Shooting with a truncated series for a quadratic-plus-quartic potential in three dimensions

(a) A particle in three dimensions has H = −∇² + V with V = r⁴ − 2r² (ħ²/2m = 1). E₀ is its lowest energy with angular momentum ℓ = 1. Enclose E₀ with a few terms of a Taylor series.
(b) As in (a), with V = 2r⁴ − 2r².
(c) As in (a), with V = 9r⁴ − 2r².

Bounds are rounded outwards (lower ones down, upper ones up). Gaps and percentages come from the rounded numbers as printed.

(a) Writing ψ = rYf(r), with Y a spherical harmonic, makes f a radial function in 5 dimensions, with ∇²f = f″ + 4f′/r and weight r⁴.

Solve (H − E)Pφ = 0 by a series P = Σcₙrⁿ with c₀ = 1, and cut it off, leaving (H − E)Pφ = Rφ. If P > 0 and R ≥ 0, Barta's inequality gives E₀ ≥ E. If R ≤ 0 up to a first zero of P, then Pφ cut off there is a trial state, and E₀ ≤ E.

With E = 3 and φ = e^(−r²), n(n + 3)cₙ = (4n − 1)cₙ₋₂ − 6cₙ₋₄ + cₙ₋₆. So c₂ = 7/10 and c₄ = (21/2 − 6)/28 = 9/56. Stopping there,
  P = 9r⁴/56 + 7r²/10 + 1 > 0
  R = 9r⁸/56 − 37r⁶/140 + 139r⁴/280 = (9/56)r⁴(r² − 37/45)² + 349r⁴/900 ≥ 0
so E₀ ≥ 3.

With E = 9/2 and φ = e^(−r²), n(n + 3)cₙ = (4n − 5/2)cₙ₋₂ − 6cₙ₋₄ + cₙ₋₆. So c₂ = (11/2)/10 = 11/20, c₄ = (297/40 − 6)/28 = 57/1120 and c₆ = (2451/2240 − 33/10 + 1)/54 = −2701/120960. Stopping there,
  P(3) = 1 + 99/20 + 4617/1120 − 72927/4480 < 0
  −R = 2701r¹⁰/120960 − 3727r⁸/20160 + 20035r⁶/48384 = (2701/120960)r⁶(r² − 4)² + r⁶(509/8960 − 377r²/60480) ≥ 0 up to r = 3
so E₀ ≤ 9/2 = 4.5.

So 3.00 ≤ E₀ ≤ 4.50, a gap of 29% of the height above the bottom of the well (5.13). Numerically (uncertified) E₀ ≈ 4.134. On the same scale the lower bound misses it by 22%, and the upper by 7.1%.

(b) With E = 5 and φ = e^(−5r²/4), n(n + 3)cₙ = (5n − 5/2)cₙ₋₂ − (33/4)cₙ₋₄ + 2cₙ₋₆. So c₂ = (15/2)/10 = 3/4 and c₄ = (105/8 − 33/4)/28 = 39/224. Stopping there,
  P = 39r⁴/224 + 3r²/4 + 1 > 0
  R = 39r⁸/112 + 57r⁶/896 + 269r⁴/448 ≥ 0
so E₀ ≥ 5.

With E = 22/3 and φ = e^(−r²), n(n + 3)cₙ = (4n − 16/3)cₙ₋₂ − 6cₙ₋₄ + 2cₙ₋₆. So c₂ = (8/3)/10 = 4/15 and c₄ = (128/45 − 6)/28 = −71/630. Stopping there,
  P(3) = 1 + 12/5 − 639/70 < 0
  −R = 71r⁸/315 − 127r⁶/105 + 46r⁴/27 = (71/315)r⁴(r² − 381/142)² + 21757r⁴/268380 ≥ 0 up to r = 3
so E₀ ≤ 22/3 < 7.34.

So 5.00 ≤ E₀ ≤ 7.34, a gap of 33% of the height above the bottom of the well (7.19). Numerically (uncertified) E₀ ≈ 6.694. On the same scale the lower bound misses it by 24%, and the upper by 9.0%.

(c) With E = 12 and φ = e^(−r²), n(n + 3)cₙ = (4n − 10)cₙ₋₂ − 6cₙ₋₄ + 9cₙ₋₆. So c₂ = (−2)/10 = −1/5, c₄ = (−6/5 − 6)/28 = −9/35 and c₆ = (−18/5 + 6/5 + 9)/54 = 11/90. Stopping there,
  P = 11r⁶/90 − 9r⁴/35 − r²/5 + 1 = (r² − 2)²(11r²/90 + 73/315) + 5r²/21 + 23/315 > 0
  R = 11r¹⁰/10 − 64r⁸/21 + 766r⁶/315 = (11/10)r⁶(r² − 320/231)² + 2594r⁶/8085 ≥ 0
so E₀ ≥ 12.

With E = 55/4 and φ = e^(−9r²/4), n(n + 3)cₙ = (9n − 37/4)cₙ₋₂ − (89/4)cₙ₋₄ + 9cₙ₋₆. So c₂ = (35/4)/10 = 7/8, c₄ = (749/32 − 89/4)/28 = 37/896 and c₆ = (6623/3584 − 623/32 + 9)/54 = −3433/21504. Stopping there,
  P(2) = 1 + 7/2 + 37/56 − 3433/336 < 0
  −R = 10299r¹⁰/7168 − 48215r⁸/12288 + 263339r⁶/86016 = (10299/7168)r⁶(r² − 4/3)² + r⁶(43627/86016 − 7937r²/86016) ≥ 0 up to r = 2
so E₀ ≤ 55/4 = 13.75.

So 12.00 ≤ E₀ ≤ 13.75, a gap of 13% of the height above the bottom of the well (13.6). Numerically (uncertified) E₀ ≈ 13.474. On the same scale the lower bound misses it by 11%, and the upper by 2.0%.